Temple and Schur bounds for V₄ as a butterfly

All 4 sites are V⁴⁺ (s = 1/2). H = Σ J Sᵢ·Sⱼ over 5 bonds (model values, cm⁻¹):
J = 60 on 1–2
J = 45 on 1–4
J = 40 on 1–3, 2–3, 2–4
Bound E(S), the lowest energy of total spin S, and find the ground state's spin.

Bounds are rounded outwards (lower ones down, upper ones up), and the terms of Schur's sum are rounded up. Errors and differences come from the printed numbers.

With S(…) summing spins, H is H₀ = 60 S₁·S₂ + 40 S(1,2)·S(3,4) plus V = 5 S₁·S₄. If S(1,2) and S(3,4) have spins a and b, H₀ has Kambe's levels ε = 10 a(a+1) − 20 b(b+1) + 20 S(S+1) − 45. Also 5 S₁·S₄ ≥ −5×(1/2)×(1/2 + 1) = −3.75.

By Weyl, a sector's nth level is at least its nth ε − 3.75; ρ is this bound for n = 2. Its first Kambe state has ⟨H⟩ = η ≥ E, where each bond of V adds J × projection factors × the dot product of the groups it joins. V's squared elements w to other states follow from 6j symbols, and only nonzero ones are listed. Temple gives E ≥ η − Σw/(ρ − η) if η < ρ. The Schur complement gives E ≥ L if L < ρ and Σ w/(ε − 3.75 − L) ≤ η − L.

S = 1, 3 multiplets: (a, b) = (0, 1) at ε = −45, (1, 1) at −25, (1, 0) at 15.
  η = −45 + 0 = −45, and ρ = −28.75.
  To (1, 1) at −25: w = 5²×1/8 = 3.125
  To (1, 0) at 15: w = 5²×1/16 = 1.5625
  Temple: E ≥ −45 − 4.6875/16.25 ≥ −45.289.
  Schur: L = −45.218 works, as 3.125/16.468 + 1.5625/56.468 ≤ 0.1898 + 0.0277 = 0.2175 ≤ 0.218.

S = 0, 2 multiplets: (a, b) = (1, 1) at ε = −65, (0, 0) at −45.
  η = −65 + 5×(1/2)×(1/2)×(−2) = −67.5, and ρ = −48.75.
  To (0, 0) at −45: w = 5²×3/16 = 4.6875
  Temple: E ≥ −67.5 − 4.6875/18.75 ≥ −67.750.
  Schur: L = −67.747 works, as 4.6875/18.997 ≤ 0.2468 ≤ 0.247.

Diagonalization certifies −45.1983 ≤ E(1) ≤ −45.1982. Errors from that upper end, relative to η − E ≈ −45 + 45.1982 = 0.1982, with Schur and Ritz keeping the lowest Kambe states exactly:
  Weyl: ≥ −48.75 (1792%)
  Temple: ≥ −45.289 (46%)
  1 state: ≥ −45.218 (10%), ≤ −45 (100%)
  2 states: ≥ −45.2005 (1.2%), ≤ −45.165 (17%)
With the true second level, about −26.15, in place of ρ, Temple's formula would give −45 − 4.6875/18.85 ≈ −45.249, an error of 26%.

For other spins Weyl gives E(2) ≥ 51.25 from (1, 1). So S = 0 is lowest, by between −45.1983 + 67.5 = 22.3017 and −45.1982 + 67.747 = 22.5488 cm⁻¹.